Raising a lower bound with T1 and T2 operators, a few at a time: one C–H σ bond and one C–S σ bond of thiirene with its C2–H5 bond stretched to 2.10 Å

Thiirene (C₂H₂S, SMILES C1=CS1, with its heavy atoms numbered from the left), with its C2–H5 bond stretched from 1.06 to 2.10 Å. Bond lengths in Å: C2–S 1.84. We keep 4 electrons in 4 atom-centred combinations of RHF/cc-pVDZ orbitals, and freeze the other 26. They are 1 = sp(C2→S), 2 = sp(S→C2), 3 = sp(C2→H5), 4 = s(H5).

Let a_p and b_p remove an up and a down electron from orbital p, and E_pq = a_p†a_q + b_p†b_q. Then H = Σ h_pq E_pq + ½ Σ (pq|rs) (E_pq E_rs − δ_qr E_ps) is defined by these rounded integrals, with h_pq = h_qp and (pq|rs) = (qp|rs) = (rs|pq). Any others are set to zero. That can drop small repulsion integrals, apart from their mean field, which we add to h. With that and the rounding, this H is only a model of the active space. Energies are in millihartree.
h11 = −1629, h22 = −1297, h33 = −1737, h44 = −1192, h12 = −285, h13 = −129, h14 = 37, h23 = −57, h24 = 12, h34 = −81
(11|11) = 703, (11|22) = 373, (11|33) = 554, (11|44) = 242, (22|22) = 542, (22|33) = 274, (22|44) = 168, (33|33) = 684, (33|44) = 309, (44|44) = 615
(12|12) = 12, (13|13) = 59, (14|14) = 2, (23|23) = 4, (24|24) = 2, (34|34) = 6
(11|12) = 11, (11|13) = 44, (11|14) = 8, (11|23) = 10, (11|24) = −10, (11|34) = −16, (22|12) = 19, (22|13) = 30, (22|14) = 10, (22|23) = −14, (22|24) = −10, (22|34) = −4, (33|12) = −8, (33|23) = 20, (33|24) = −2, (33|34) = −15, (44|13) = −10, (44|14) = −6, (44|23) = 8, (44|24) = 10, (44|34) = −10
(12|13) = 10, (13|23) = −6, (13|34) = −2

E₀ is the lowest energy of this finite-basis H for N↑ = 2 up and N↓ = 2 down electrons. Write u_p = a_p†a_p and d_p = b_p†b_p for the occupations. ⟨H⟩ is linear in the moments, the expectation values of normal-ordered products, which make up the reduced density matrices (RDMs). As H is real, we can take the state to be real, so that a product and its adjoint have the same moment. We also average every state over exchanging up and down, so that ⟨d1⟩ = ⟨u1⟩ and so on. Minimizing ⟨H⟩ over all values of the moments that meet a chosen set of necessary conditions is a semidefinite program, and gives a lower bound (the variational 2-RDM method, or bootstrap).

The N-representability conditions that we impose are:
- Sum rules: ⟨(N↑ − 2)X⟩ = ⟨(N↓ − 2)X⟩ = 0, where X is 1, a_p†a_q or b_p†b_q.
- The square O†O has ⟨O†O⟩ ≥ 0 for every real combination O of the operators in a chosen basis, so that their moment matrix ⟨A†B⟩ is positive semidefinite. It has a block for each way of changing N↑ and N↓, up to exchanging them: a†a (with b†b and 1), a†b, aa, ba, a†a†, a†b†, a and a†. Complete blocks give the P (pair), Q (hole pair) and G (particle–hole) conditions.

For a cubic operator O, the three-body terms cancel in the anticommutator {O†, O} = O†O + OO†, which we take as its square. So ⟨{O†, O}⟩ ≥ 0 is one more condition on the same moments (Erdahl). Cubic operators in the basis get blocks of their own, with entries ⟨{A†, B}⟩. The blocks are a†aa (with b†ba) and b†aa, which if complete give the T2 condition, and aaa and baa, which give T1.

This H is small enough to diagonalize, so we do that first. To make a trial state, we take the main kets of the exact lowest state, and optimize and round their amplitudes. This trial state, which we don't normalize, gives an upper bound. In its kets, pq creates the singlet pair a_p†b_q† + a_q†b_p†, and pp creates a_p†b_p†.
ψ = 200|12 34⟩ + 168|22 34⟩ + 147|11 34⟩ + 138|12 33⟩ + 135|22 33⟩ − 94|24 33⟩ + 92|11 33⟩ + 79|12 44⟩ + 70|11 44⟩ − 62|14 33⟩ + 56|22 44⟩ + 45|23 44⟩ + 36|13 44⟩ − 14|13 22⟩ + 13|11 23⟩ + 13|33 44⟩ + 9|11 24⟩ + 8|13 24⟩ − 7|14 22⟩ − 6|11 22⟩
Its energy is U ≈ −4555.451, and its correlation energy, counted from the determinant of its most occupied natural orbitals, is 64. The orbitals hold 0.89, 1.03, 1.19 and 0.90 electrons, each rounded separately. By the gap we mean U minus the lower bound, and by a gain or loss a rise or fall of the lower bound. We also use E₀ to judge our progress and decide when to stop.

We start with every linear and quadratic operator in the basis. The bound is then −4556.590.

At each step we look for single operators or small groups that would rule out the current minimizer, and shortlist them, mainly by cheap estimates that use ψ. We try each candidate by solving again, and keep the one that raises the bound most per operator. Those that we show or work through are picked afterwards: the winner, and a sample that favours large gains and violations. Choices are made before rounding, and ties or very near ties are broken arbitrarily. Gains, losses and computed bounds follow from the rounded gaps, so a very small gain or loss shows as zero. Moments, matrix entries, weights and other diagnostics are each rounded from unrounded values, so they can disagree in the last digits, or show as zero when small. Numbers are computed in floating point unless they are called proved. Proved bounds are rounded outwards, and the windows between them come from the printed numbers, as do percentages. By the minimizer we mean the optimal moments, taken near their analytic centre if they aren't unique.

The dual solution is a certificate: it writes ⟨H⟩ as the bound plus nonnegative terms, such as weighted squares. A term's slack is its value in ψ, so the slacks add up to the gap and show where the bound, or ψ, falls short. In a tight certificate, an operator's square can therefore have a large weight only if the operator nearly annihilates ψ. A certificate's split into squares isn't unique, so squares that we quote in different places can come from different splits.

Step 1. The gap is 1.139. We try 14 candidates, and show 5.
Slack in each block or other part of the certificate, leaving out any that rounds to zero: a†a 0.72, a†b 0.14, ba 0.17, a†b† 0.11.
Terms with most slack, taking at most one from each block: the square of u4 + d4 + 0.33 a3†a4 − 0.77 + … with weight 258 has 0.35; the square of b1a1 + 0.86 b2a2 − 0.71 b2a1 − 0.71 b1a2 + … with weight 81 has 0.11; the square of a1†b1 + 0.99 a2†b2 + 0.44 a3†b1 − 0.42 a4†b1 + … with weight 92 has 0.09.
The off-diagonal moments that lower the minimizer's energy most, relative to ψ, are ⟨a1†b1†b3a3⟩ = −0.009 (−0.004 in ψ; coefficient 118 in ⟨H⟩, counting every term with this moment), ⟨a1†b2†b3a3⟩ = 0.009 (0.005 in ψ; coefficient −24 in ⟨H⟩), ⟨a1†b3†b1a3⟩ = −0.0049 (−0.0042 in ψ; coefficient 118 in ⟨H⟩) and ⟨d3a2†a3⟩ = 0.0864 (0.0871 in ψ; coefficient 80 in ⟨H⟩).
Gains from some candidates: b1†a3a1, b3†a4a3, b4†a2a1 and b4†a3a2 → 0.015; b2†a3a1, b3†a2a1, b3†a3a1 and b4†a2a1 → 0.134; b3†a2a1, b3†a3a1 and b4†a2a1 → 0.016; b3a2a1, b4a4a1, b1a4a2 and b4a4a3 → 0.015; b2a4a2, b3a4a2, b3a4a3 and b4a4a3 → 0.134.
A larger group can help where its members can't. So when progress is slow, we may also add many of a block's operators at once, and repeatedly drop those that the certificate needs least. Of the groups along the way that are small enough for one step (never over 14) and keep over 15% of the gain that the pruning starts with, we take the one that gains most per operator. Blocks that are hardly violated or lack fewer than four operators are left out. A dash means that the operators added gain too little to be worth pruning, or that pruning left no such group. In block a†aa the pruning starts from only 64 of the missing operators.
block | lowest eigenvalue if complete | missing operators | gain from all | group left by pruning | its gain | per operator
a†aa | −0.0044 | 88 | 1.133 | – | – | –
b†aa | −0.0028 | 24 | 1.066 | b1†a4a1, b1†a3a2, b1†a4a2, b1†a4a3, b2†a4a1, b2†a4a3, b3†a3a1, b3†a4a1, b3†a3a2, b3†a4a2, b3†a4a3, b4†a2a1, b4†a3a1, b4†a3a2 | 0.940 | 0.067
baa | −0.0028 | 24 | 1.066 | b1a2a1, b2a2a1, b3a2a1, b1a3a1, b3a3a1, b1a4a1, b3a4a1, b4a4a1, b1a3a2, b2a3a2, b3a3a2, b3a4a2, b4a4a2, b4a4a3 | 0.940 | 0.067
We keep b1†a4a1, b1†a3a2, b1†a4a2, b1†a4a3, b2†a4a1, b2†a4a3, b3†a3a1, b3†a4a1, b3†a3a2, b3†a4a2, b3†a4a3, b4†a2a1, b4†a3a1 and b4†a3a2.

If a square averages to −v at the minimizer, forcing it up to zero should raise the bound by about kv²/2, where k is its stiffness. A new operator often gains more than that, since it allows other squares too. One extra solve gives the stiffness of every square: 1/k = gᵀ(∇²Φ)⁻¹g, where g is the gradient of that average with respect to the independent moments, and Φ = −μ Σ log det is the interior-point solver's barrier, summed over the blocks and scalar inequalities, at the central path's point with μ = gap/200.

Step 2. The gap is 0.199. We try 10 candidates, and show 7.
Slack by part: a†a 0.140, a†b 0.026, ba 0.008, a†b† 0.013, b†aa 0.012.
add | lowest eigenvector of the enlarged matrix | eigenvalue −v | eigenvector's square in ψ | k | kv²/2 | gain
b1†a2a1 | 0.6 b1†a2a1 + 0.5 b3†a4a1 + 0.4 b4†a3a2 + 0.3 b4†a3a1 + … | −0.00022 | 0.000009 | 140000 | 0.003 | 0.007
b1†a3a1 | 0.6 b2†a4a1 + 0.6 b1†a4a2 − 0.4 b1†a4a3 + 0.2 b1†a3a1 + … | −0.00020 | 0.000012 | 410000 | 0.008 | 0.023
b2†a2a1 | 0.6 b2†a4a1 − 0.5 b2†a2a1 + 0.4 b1†a4a2 + 0.3 b3†a4a2 + … | −0.00027 | 0.000016 | 180000 | 0.007 | 0.013
b2†a3a1 | 0.5 b1†a3a2 + 0.5 b2†a3a1 + 0.3 b3†a4a2 + 0.3 b3†a3a2 + … | −0.00046 | 0.000017 | 210000 | 0.022 | 0.032
b4†a4a1 | 0.5 b2†a4a1 + 0.4 b1†a4a2 − 0.4 b1†a4a3 + 0.4 b4†a4a1 + … | −0.00013 | 0.000006 | 410000 | 0.003 | 0.009
b4†a4a2 | 0.5 b1†a4a3 + 0.4 b4†a4a2 + 0.4 b3†a3a2 − 0.3 b3†a4a3 + … | −0.00015 | 0.000008 | 520000 | 0.006 | 0.014
b4†a4a3 | 0.7 b4†a4a3 + 0.4 b1†a4a2 − 0.3 b4†a3a2 + 0.3 b2†a4a1 + … | −0.00032 | 0.000012 | 220000 | 0.011 | 0.021
We keep b2†a3a1, which takes two electrons from sp(C2→S) and sp(C2→H5) and puts one into sp(S→C2). To see why b2†a3a1 and b1†a3a2 go together, note that b2†a3a1|11 34⟩ = −b1†a3a2|22 34⟩. These kets have amplitudes 147 and 168 in ψ, so they cancel in b2†a3a1 + 0.88 b1†a3a2. Its square averages to 0.035 in ψ, against 0.18 for b2†a3a1 alone. The new certificate has b2†a3a1 in the square of b1†a3a2 + 0.93 b2†a3a1 + 0.54 b3†a4a2 + 0.48 b3†a3a2 + …, with weight 51.

Step 3. The gap is 0.167. We try 10 candidates, and show 7.
Terms with most slack: the square of u2 + d2 − 0.57 a2†a1 − 1.2 + … with weight 176 has 0.086.
add | eigenvector | −v | in ψ | k | kv²/2 | gain
b1†a2a1 | 0.6 b1†a2a1 − 0.4 b4†a2a1 + 0.3 b2†a3a1 + 0.3 b3†a4a1 + … | −0.00021 | 0.000003 | 340000 | 0.007 | 0.013
b1†a3a1 | 0.4 b1†a4a2 + 0.4 b2†a4a1 + 0.3 b2†a4a3 + 0.2 b1†a3a1 + … | −0.00028 | 0.000012 | 260000 | 0.010 | 0.022
b2†a2a1 | 0.5 b2†a3a1 + 0.5 b2†a2a1 + 0.5 b1†a3a2 + 0.3 b1†a4a3 + … | −0.00012 | 0.000007 | 930000 | 0.007 | 0.015
b2†a3a2 | 0.4 b2†a4a3 + 0.4 b1†a4a2 + 0.4 b2†a4a1 − 0.2 b2†a3a2 + … | −0.00026 | 0.000011 | 370000 | 0.013 | 0.025
b3†a2a1 | 0.7 b3†a2a1 − 0.3 b4†a2a1 + 0.3 b4†a3a2 + 0.3 b3†a4a2 + … | −0.00026 | 0.000008 | 870000 | 0.029 | 0.038
b4†a4a1 | 0.5 b2†a3a1 + 0.5 b1†a3a2 − 0.4 b4†a4a1 − 0.3 b3†a3a1 + … | −0.00016 | 0.000009 | 430000 | 0.006 | 0.014
b4†a4a3 | 0.7 b4†a4a3 − 0.4 b4†a3a1 − 0.3 b3†a4a1 + 0.2 b3†a4a3 + … | −0.00030 | 0.000014 | 260000 | 0.012 | 0.033
We keep b3†a2a1, which takes two electrons from sp(C2→S) and sp(S→C2) and puts one into sp(C2→H5).

Step 4. The gap is 0.129. We try 15 candidates, and show 6.
add | eigenvector | −v | in ψ | k | kv²/2 | gain
b1†a3a1 | 0.4 b1†a4a2 − 0.4 b4†a3a2 − 0.4 b1†a3a2 + 0.2 b1†a3a1 + … | −0.00030 | 0.000008 | 400000 | 0.018 | 0.022
b1†a3a1, b4†a4a1 | 0.5 b4†a2a1 − 0.4 b3†a3a1 − 0.4 b4†a4a1 + 0.4 b2†a4a1 + … | −0.00048 | 0.000005 | 150000 | 0.017 | 0.040
b2†a3a2 | 0.5 b4†a3a2 − 0.3 b1†a4a2 − 0.3 b2†a4a3 + 0.2 b2†a3a2 + … | −0.00025 | 0.000006 | 490000 | 0.015 | 0.019
b2†a3a2, b4†a4a1 | 0.5 b3†a3a1 − 0.5 b4†a2a1 + 0.4 b4†a4a1 − 0.3 b2†a4a1 + … | −0.00045 | 0.000004 | 150000 | 0.015 | 0.042
b2†a4a2 | 0.6 b2†a4a2 + 0.4 b1†a4a1 + 0.3 b2†a4a1 + 0.3 b1†a4a2 + … | −0.00031 | 0.000012 | 200000 | 0.010 | 0.017
b4†a4a1 | 0.5 b4†a2a1 + 0.4 b2†a3a1 + 0.4 b1†a3a2 − 0.4 b4†a4a1 + … | −0.00020 | 0.000009 | 870000 | 0.017 | 0.034
We keep b4†a4a1, which takes two electrons from sp(C2→S) and s(H5) and puts one into s(H5).

Step 5. The gap is 0.095. We try 7 candidates, and show 6.
add | eigenvector | −v | in ψ | k | kv²/2 | gain
b1†a3a1 | 0.4 b4†a2a1 − 0.4 b3†a3a1 − 0.3 b4†a3a2 + 0.2 b1†a3a1 + … | −0.00019 | 0.000002 | 230000 | 0.004 | 0.006
b2†a2a1 | 0.5 b2†a4a3 − 0.4 b4†a3a2 − 0.4 b2†a2a1 + 0.3 b3†a4a1 + … | −0.000038 | 0.0000054 | 410000 | <0.001 | 0.003
b2†a3a2 | 0.5 b3†a3a1 − 0.4 b2†a4a3 + 0.4 b4†a3a2 + 0.2 b2†a3a2 + … | −0.00015 | 0.000001 | 360000 | 0.004 | 0.008
b2†a4a2 | 0.5 b2†a4a2 + 0.5 b1†a4a1 + 0.3 b2†a4a1 + 0.3 b1†a4a2 + … | −0.00019 | 0.000004 | 190000 | 0.003 | 0.005
b4†a4a2 | 0.5 b4†a4a2 + 0.5 b3†a4a1 + 0.4 b3†a3a2 + 0.3 b1†a4a3 + … | −0.00011 | 0.000004 | 370000 | 0.002 | 0.006
b4†a4a3 | 0.7 b4†a4a3 + 0.4 b1†a4a3 − 0.3 b4†a3a1 − 0.3 b4†a4a1 + … | −0.000088 | 0.0000047 | 150000 | 0.001 | 0.002
We keep b2†a3a2, which takes two electrons from sp(S→C2) and sp(C2→H5) and puts one into sp(S→C2).

Step 6. The gap is 0.087. We try 6 candidates.
Terms with most slack: the square of u2 + d2 + 0.66 u4 − 1.28 + … with weight 93 has 0.052; the square of a3†b4 − 0.65 a4†b3 − 0.56 a3†b3 + 0.42 a3†b1 + … with weight 173 has 0.011.
add | eigenvector | −v | in ψ | k | kv²/2 | gain
b1†a2a1 | 0.7 b1†a2a1 − 0.4 b4†a2a1 − 0.2 b3†a4a2 − 0.2 b4†a3a2 + … | −0.000072 | 0.0000052 | 240000 | 0.001 | 0.003
b1†a3a1 | 0.5 b1†a3a1 − 0.5 b3†a4a3 + 0.5 b2†a3a2 − 0.3 b4†a3a1 + … | −0.00014 | 0.000003 | 150000 | 0.001 | 0.005
b2†a2a1 | 0.7 b2†a2a1 + 0.4 b3†a4a1 − 0.4 b4†a4a1 − 0.2 b3†a3a1 + … | −0.00016 | 0.000008 | 150000 | 0.002 | 0.005
b2†a4a2 | 0.6 b1†a4a1 + 0.5 b2†a4a2 − 0.3 b1†a4a3 − 0.3 b3†a4a3 + … | −0.00012 | 0.000001 | 260000 | 0.002 | 0.004
b4†a4a2 | 0.5 b4†a2a1 − 0.5 b4†a4a2 − 0.4 b3†a4a1 − 0.4 b3†a3a2 + … | −0.000042 | 0.0000044 | 940000 | 0.001 | 0.001
b4†a4a3 | 0.7 b4†a4a3 + 0.4 b1†a4a3 − 0.4 b4†a3a1 − 0.2 b1†a4a2 + … | −0.000075 | 0.000010 | 440000 | 0.001 | 0.002
We keep b1†a3a1, which takes two electrons from sp(C2→S) and sp(C2→H5) and puts one into sp(C2→S).

Step 7. The gap is 0.082. We try 5 candidates.
Slack by part: a†a 0.056, a†b 0.016, ba 0.003, a†a† 0.001, a†b† 0.001, b†aa 0.005.
As a check, we then solve for each operator not yet in block b†aa, with these gains: b1†a2a1 → 0.004; b2†a2a1 → 0.004; b2†a4a2 → 0.005; b4†a4a2 → 0.001; b4†a4a3 → 0.004.
The best of these is also the best of our candidates. We keep b2†a4a2, which takes two electrons from sp(S→C2) and s(H5) and puts one into sp(S→C2). Note that (b1†a4a1)†|12 34⟩ = −(b2†a4a2)†|12 34⟩ and (b1†a4a1)†|13 24⟩ = (b2†a4a2)†|12 34⟩. In ψ, |12 34⟩ and |13 24⟩ have amplitudes 200 and 8, so they cancel in the adjoint of b1†a4a1 + 0.96 b2†a4a2. Its square averages to 0.010 in ψ, against 0.27 for b1†a4a1 alone. The new certificate has b2†a4a2 in the square of b1†a4a1 + 0.86 b2†a4a3 + 0.86 b2†a4a2 + 0.75 b4†a2a1 + …, with weight 79.

Step 8. The gap is 0.077. We try 4 candidates.
add | eigenvector | −v | in ψ | k | kv²/2 | gain
b1†a2a1 | 0.7 b1†a2a1 − 0.4 b4†a4a1 + 0.3 b4†a3a2 − 0.3 b3†a3a1 + … | −0.000074 | 0.0000029 | 200000 | 0.001 | 0.002
b2†a2a1 | 0.7 b2†a2a1 − 0.3 b4†a4a1 − 0.3 b3†a2a1 + 0.3 b3†a4a1 + … | −0.000047 | 0.0000056 | 830000 | 0.001 | 0.002
b4†a4a2 | 0.6 b3†a4a3 + 0.5 b4†a4a2 + 0.5 b3†a3a2 − 0.2 b2†a3a2 + … | −0.000022 | 0.0000021 | 2000000 | <0.001 | 0.000
b4†a4a3 | 0.7 b4†a4a3 + 0.4 b1†a3a2 + 0.4 b2†a3a1 − 0.2 b4†a3a1 + … | −0.00011 | 0.000006 | 64000 | <0.001 | 0.001
We keep b1†a2a1, which takes two electrons from sp(C2→S) and sp(S→C2) and puts one into sp(C2→S).

With 21 operators added, the bound is −4555.526 and the gap is 0.075. We stop here, after trying two more steps and undoing them, because they gain little per operator. The first one's best candidate, b4†a4a3, would gain only 0.001. Adding many operators at once and pruning them gives no better small group.

To judge what completing one block would gain, we can add up kv²/2 over the negative eigenvectors that it would have at the last minimizer:
block | lowest eigenvalue | Σ kv²/2 | gain
a†aa | −0.00020 | 0.034 | 0.069
b†aa | −0.000014 | <0.001 | 0.002
aaa | 0 | 0 | 0.000
baa | −0.000014 | <0.001 | 0.002
Completing every cubic block would leave a gap of 0.006.

To see which of the first 7 choices still matter, we take each out of the final basis in turn:
operators | gain when added | loss if removed now
b1†a4a1, b1†a3a2, b1†a4a2, b1†a4a3, b2†a4a1, b2†a4a3, b3†a3a1, b3†a4a1, b3†a3a2, b3†a4a2, b3†a4a3, b4†a2a1, b4†a3a1, b4†a3a2 | 0.940 | 1.060
b2†a3a1 | 0.032 | 0.039
b3†a2a1 | 0.038 | 0.003
b4†a4a1 | 0.034 | 0.006
b2†a3a2 | 0.008 | 0.004
b1†a3a1 | 0.005 | 0.005
b2†a4a2 | 0.005 | 0.003

The sum-of-squares certificate for the conditions that we chose, rounded to rational numbers and verified in exact arithmetic, proves E₀ ≥ −4555.526. These are some of its main squares:
weight | operator | slack
330 | b2†a4a3 − 0.3 b3†a4a3 + 0.27 b1†a4a1 + 0.26 b4†a2a1 + … | 0.001
303 | b4†a2a1 + 0.6 b1†a4a3 + 0.2 b3†a4a3 − 0.19 b4†a3a2 + … | 0.001
163 | b1†a4a3 − 0.65 b1†a4a2 + 0.5 b3†a2a1 + 0.45 b2†a4a2 + … | 0.0005
115 | b3†a4a2 + 0.89 b1†a3a2 + 0.87 b2†a3a1 + 0.8 b4†a3a2 + … | 0.001
45 | b2†a3a2 + 0.93 b1†a3a1 − 0.76 b1†a2a1 − 0.64 b4†a3a1 + … | 0.0004
6.8 | b4†a4a1 + 0.79 b3†a2a1 + 0.73 b3†a3a1 − 0.69 b2†a3a1 + … | <0.0001
Note that b3†a4a2|12 44⟩ = −b4†a3a2|12 33⟩. These kets have amplitudes 79 and 138 in ψ, so they cancel in b3†a4a2 + 0.57 b4†a3a2. Its square averages to 0.043 in ψ, against 0.11 for b3†a4a2 alone.
Note that b2†a3a2|12 34⟩ = −b1†a3a1|12 34⟩ and b2†a3a2|13 24⟩ = b1†a3a1|12 34⟩. In ψ, |12 34⟩ and |13 24⟩ have amplitudes 200 and 8, so they cancel in b2†a3a2 + 0.96 b1†a3a1. Its square averages to 0.034 in ψ, against 0.29 for b2†a3a2 alone.
Note that (b3†a3a1)†|12 34⟩ = −(b4†a4a1)†|12 34⟩. So this ket of ψ is annihilated by the adjoint of b3†a3a1 + b4†a4a1. Its square averages to 0.030 in ψ, against 0.35 for b3†a3a1 alone.

With the trial state, we have proved −4555.526 ≤ E₀ ≤ −4555.450, a window of 0.076, or 0.12% of ψ's correlation energy. Our earlier diagonalization gave E₀ ≈ −4555.457, so the lower bound is off by 0.069 and the upper by 0.007.